Density-matrix conditions for a seven-site cluster with 11 bonds in the Hubbard model

The seven sites have one orbital each, and the 11 bonds are 1–2–3–4–5–6, 1–6, 2–6, 3–5, 3–6, 3–7 and 5–7. The Hamiltonian is H = −t Σ hᵢⱼ + U Σ nᵢ↑nᵢ↓, where hᵢⱼ = Σσ (c†ᵢσ cⱼσ + h.c.) hops along a bond. Here t = 1 and U = 3, so energies are in units of t.

We bound E₀, the lowest energy of this finite lattice model with seven electrons and any spin, by minimizing ⟨H⟩ under conditions that every two-electron density matrix obeys. The dual solutions are verified in interval arithmetic.

Bounds are rounded outwards (lower ones down, upper ones up, after a tiny safety margin that can shift even round values). Gaps, gains and their percentages come from the printed numbers.

The one-electron levels are −3.448, −1.492, 0, 0.452, 0.756, 1.596 and 2.135, so seven free electrons leave an open shell, with one in the orbital at 0.452. The best determinant found gives E₀ ≤ −4.697 and a Lanczos vector of spin 1/2 over 1225 determinants gives E₀ ≤ −5.171, a correlation energy of 0.474.

Averaged over spin rotations and the symmetry (4↔7), the one- and two-electron density matrices have 437 distinct entries, which fix ⟨H⟩ and are tied by ⟨Σnᵢ⟩ = 7 and ⟨c†c(Σnᵢ − 7)⟩ = 0. Condition D asks for ⟨A†A⟩ ≥ 0 for every combination A of products cc, which gives blocks of 28 singlet and 21 triplet pairs. Alone, it lets all 21 electron pairs take the ground state of two electrons with the one-body terms divided by 6. That energy is at least −0.9835 for a singlet and −0.8234 for a triplet, so E₀ ≥ 21×(−0.9835) = −20.6535. This puts 6.33 electrons in one orbital.

Q does the same for c†c†, and G for c†c less a constant, with 49 charge and 49 spin operators. T1 and T2 ask for ⟨A†A + AA†⟩ ≥ 0 with A made of ccc or of c†cc, in which three-electron terms cancel; T2 has 343 spin-½ and 147 spin-3/2 operators. Symmetry splits the blocks further.

conditions | largest block | seconds | E₀ ≥ | gap/correlation energy
DQ | 22 | 0.2 | −6.378 | 255%
DG | 37 | 0.3 | −5.778 | 128%
DQG | 37 | 0.4 | −5.651 | 101%
DQG + T1 | 76 | 0.8 | −5.427 | 54%
DQG + T2 terms within a bond | 60 | 0.5 | −5.650 | 101%
DQG + T2 terms on any two sites | 99 | 0.7 | −5.598 | 90%
DQG + T1 + T2 | 234 | 6.3 | −5.334 | 34%
DQG at Sᶻ = ½, without the spin average | 73 | 2.6 | −5.576 | 85%

The optima found violate the missing conditions by these lowest eigenvalues, for A with a unit vector of coefficients over distinct products of spin orbitals.

optimum | Q (singlet, triplet) | G (charge, spin) | T1 (spin ½, 3/2) | T2 (spin ½, 3/2)
D | −2.3, −2.3 | −3.0, −16 | −2.4, −2.4 | −16, −16
DQ | imposed | −0.25, −0.26 | −0.15, −0.063 | −0.33, −0.30
DG | −0.12, −0.011 | imposed | −0.15, −0.025 | −0.15, −0.040
DQG | imposed | imposed | −0.058, −0.023 | −0.069, −0.041
DQG + T1 | imposed | imposed | imposed | −0.015, −0.022

A most violated T2 operator at the DQG optimum has 1%, 57% and 42% of its weight on one, two and three sites. Of the 0.317 that T1 and T2 gain together, T1 alone brings 71% and T2 within bonds 0.3%. Taking one block out of DQG lowers its unrounded bound by 0.222 for G's spin block, 0.117 for D's singlets, 0.117 for Q's singlets, 0.029 for G's charge block and 0.005 for Q's triplets, and by under 0.001 for D's triplets. Some of the uncertified optimal moments compare with the symmetry-averaged trial state's as follows.

moment | DQ | DQG | all five | trial state
⟨n₁⟩ | 0.970 | 1.005 | 0.978 | 0.927
⟨n₂⟩ | 1.014 | 1.008 | 1.039 | 1.116
⟨n₃⟩ | 0.978 | 0.964 | 0.973 | 0.996
⟨n₄⟩ | 1.047 | 1.036 | 1.011 | 0.949
⟨n₅⟩ | 0.996 | 0.991 | 1.017 | 1.078
⟨n₁↑n₁↓⟩ | 0.056 | 0.099 | 0.105 | 0.091
⟨n₂↑n₂↓⟩ | 0.091 | 0.123 | 0.154 | 0.197
⟨n₃↑n₃↓⟩ | 0.081 | 0.109 | 0.132 | 0.150
⟨n₄↑n₄↓⟩ | 0.090 | 0.100 | 0.100 | 0.076
⟨n₅↑n₅↓⟩ | 0.088 | 0.123 | 0.150 | 0.188
⟨h₁₂⟩ | 0.766 | 0.802 | 0.813 | 0.776
⟨h₁₆⟩ | 1.176 | 0.918 | 1.008 | 1.191
⟨h₂₃⟩ | 0.991 | 0.908 | 0.979 | 1.132
⟨h₂₆⟩ | 0.554 | 0.661 | 0.519 | 0.250
⟨h₃₄⟩ | 0.739 | 0.706 | 0.737 | 0.789
⟨S₁·S₂⟩ | −0.252 | −0.167 | −0.155 | −0.160
⟨S₁·S₆⟩ | −0.626 | −0.241 | −0.256 | −0.358
⟨S₂·S₃⟩ | −0.360 | −0.178 | −0.217 | −0.301
⟨S₂·S₆⟩ | −0.114 | −0.082 | −0.024 | 0.069
natural occupation 3 | 1.338 | 1.194 | 1.323 | 1.607
natural occupation 4 | 1.300 | 1.160 | 1.113 | 1.000
natural occupation 5 | 0.325 | 0.608 | 0.504 | 0.359

As U varies, the first three rungs give these lower bounds.

U | best determinant | trial spin | E₀ ≤ | DQ | DG | DQG | last gap/correlation energy
−4 | −17.607 | 1/2 | −18.161 | −84.001 | −19.492 | −19.353 | 215%
1 | −7.628 | 1/2 | −7.723 | −7.960 | −7.802 | −7.774 | 54%
2 | −5.922 | 1/2 | −6.248 | −7.017 | −6.638 | −6.517 | 83%
4 | −3.855 | 1/2 | −4.378 | −5.884 | −5.104 | −4.978 | 115%
8 | −2.157 | 1/2 | −2.640 | −4.589 | −3.415 | −3.301 | 137%
16 | −1.113 | 1/2 | −1.430 | −3.274 | −1.992 | −1.915 | 153%